Delsarte–Yudin and Cohn–Woo three-point bounds for 39 particles on the sphere S¹⁴ with the long-range repulsion −r^(3/2)

N = 39 classical particles lie on the unit sphere in ℝ¹⁵, and r is the chord between two. The energy E sums −r^(3/2) over all 741 pairs, and E₀ is its minimum.

Bounds are rounded outwards (lower ones down, upper ones up). The percentages that pairs and triples leave or close come from the printed bounds.

With t = x·y = 1 − r²/2, a pair has f(t) = −(2 − 2t)^(3/4). The zonal polynomials of S¹⁴ are P₁ = t, P₂ = (15t² − 1)/14, P₃ = (17t³ − 3t)/14, P₄ = (323t⁴ − 102t² + 3)/224, … By the addition theorem, each structure factor S_k = 1 + (2/39) Σ_pairs P_k(t) is a sum of squares. For h = Σ c_k P_k,
E = 760.5 c₀ − 19.5 h(1) + Σ_pairs (f − h) + 19.5 Σ_(k≥1) c_k S_k,
so E₀ ≥ 760.5 c₀ − 19.5 h(1) if h ≤ f and c₁, c₂, … ≥ 0.

Where should h touch f? The uniform moments are ⟨t^j⟩ = 0, 1/15, 0, 1/85, … If S₁ to S_m vanished, a particle's 38 partners would have Σ t^j = 39⟨t^j⟩ − 1 = −1, 8/5, −1, −46/85, … up to j = m. Rule m, the Gauss or Radau quadrature for these sums, puts w partners at each root t of a polynomial. As f's derivatives are nonnegative, its Hermite interpolant there is an h ≤ f. Each has c_k ≥ 0, and proves E₀ ≥ 19.5 Σ w f. The last column is the rule's own 1 + Σ w P_(m+1)(t), which no real configuration can make negative. All entries are calculated from the unrounded t and w.
m | polynomial | t (w) | f(t) | lower bound | S_(m+1)
1 | 38t + 1 | −1/38 (38) | −1.715 | −1270.73 | −1.7
2 | (t + 1)(185t − 3) | −1 (1.59), 0.016 (36.41) | −2.828, −1.661 | −1267.218 | −0.72
3 | 115t² + 70t − 3 | −0.649 (3.67), 0.040 (34.33) | −2.447, −1.631 | −1266.835 | 1.7
At m = 4, the rule has a root outside (−1, 1). Rule 3 has S₅ = 1.0, S₆ = 0.86, S₇ = 1.0, S₈ = 1.0, S₉ = 1.0, and nothing negative up to k = 16, so by duality those degrees add nothing.

For an explicit h of degree 3, round the nodes to −0.6, −0.6, 0, 0 (doubled where h is tangent). Calculated unrounded and shown to 6 decimals, f's divided differences are
order 0: −2.392558, −2.392558, −1.681793, −1.681793
order 1: 1.121512, 1.184609, 1.261345
order 2: 0.105162, 0.127893
order 3: 0.037886
h = −2.392558 + 1.121512(t + 0.6) + 0.105162(t + 0.6)² + 0.037886(t + 0.6)²t
= −1.681793 + 1.261345t + 0.150625t² + 0.037886t³
= −1.671751 + 1.26803 P₁ + 0.140583 P₂ + 0.0312 P₃.
Here f − h = (t + 0.6)²t² f⁽⁴⁾(ξ)/24 ≥ 0, h(1) = −0.231938 and E₀ ≥ −1266.85.

Could real particles follow rule 3? Call its shells A, B. The polynomials ℓ_a = Σ ℓ_ak P_k that are 1 on shell a and 0 on the others are 0.0583 − 1.4512 P₁, 0.9417 + 1.4512 P₁. Sums of their products would be uniform averages, so a pair in shell c, at t, would carry 39 Σ ℓ_ak ℓ_bk P_k(t)/n_k − ℓ_a(1)δ_bc − ℓ_b(1)δ_ac triangles with the other sides a and b, where n_k = 1, 15 counts harmonics. The table uses the unrounded t and ℓ.
ab on c | Gram determinant | count
AA on A | −0.81 | −0.635
AB on A | 0.19 | 3.303
BB on A | 0.574 | 31.029
AA on B | 0.19 | 0.353
AB on B | 0.574 | 3.315
BB on B | 0.995 | 30.017
The count is negative for AA on A. About one particle, each of its B partners would see others at azimuthal cosines −0.652 (×3.315), 0.039 (×30.017), so (from the unrounded values) their structure factors on S¹³ would start 0, 0, 0.1, 1.68, 1.05, 0.84.

For three distinct particles x, y, z let u = x·y, v = x·z, p = y·z − uv and q = (1 − u²)(1 − v²). The zonal polynomials of the azimuths about x become Q₀ = 1, Q₁ = p, Q₂ = (14p² − q)/13, Q₃ = (16p³ − 3pq)/13, Q₄ = (96p⁴ − 32p²q + q²)/65, Q₅ = (24p⁵ − 12p³q + pq²)/13, … Averaged over triples, M_k[i, j] = 37⟨u^i v^j Q_k⟩ + ⟨u^(i+j) (1 − u²)^k⟩ is positive semidefinite, by the same addition theorem, and the Gram determinant requires q ≥ p². A semidefinite program adds this up to total degree D, and interval arithmetic verifies its bound.
D | moments | nearest shells t (w) with w > 0.06, uncertified | lower bound | seconds
6 | 22 | −1 (0.2), −0.62 (3.4), 0.01 (23.7), 0.09 (10.7) | −1266.8191 | 0.1
8 | 40 | −0.77 (2.1), −0.08 (13.1), 0.07 (21.7), 0.3 (1.1) | −1266.7584 | 0.1
10 | 66 | −1 (0.2), −0.77 (1.9), −0.34 (0.5), −0.01 (30.2), 0.22 (5.2) | −1266.7517 | 2.6
12 | 101 | −0.77 (2.3), 0 (33), 0.29 (2.7) | −1266.7497 | 2.7
14 | 146 | −0.77 (2.3), 0 (33), 0.29 (2.7) | no gain | 2.3
16 | 203 | −0.77 (2.3), 0 (33), 0.29 (2.7) | no gain | 7.8

The best of 1000 numerical descents has, numerically, 5 kinds of site (14 + 14 + 7 + 2 + 2), with t from −1 to 0.342. Its verified energy gives −1266.7497 ≤ E₀ ≤ −1266.7316. Random positions average −1238.05, so the correlation energy (the amount that the upper bound saves) is 28.68. Pairs alone leave 0.36% of the correlation energy. Triples close 15.4% of that at D = 6, 74.1% at D = 8, 80.6% at D = 10, 82.5% at D = 12, 82.5% at D = 14 and 82.5% at D = 16, leaving 0.063%.

At D = 8 the gain over pairs (uncertified) falls to 66% without M₀, 15% without M₁ and 44% without M₂. It stays above 95% without any one of q ≥ p², M₃ and M₄. At D = 12, S₁ to S₅ are 0, 0, 0, 2.0, 0.65 in the relaxed optimum (where 0 means under 10⁻⁴) and 1.7×10⁻¹¹, 0.00069, 0.0017, 2.1, 0.50 in the trial. On the trial, the certificate's slack comes from penalized triangles (73%), M₂ (11%) and smaller terms (16%). No pair's slack can exceed the gap, so interval bounds on it show that a ground state has every r ≥ 0.1.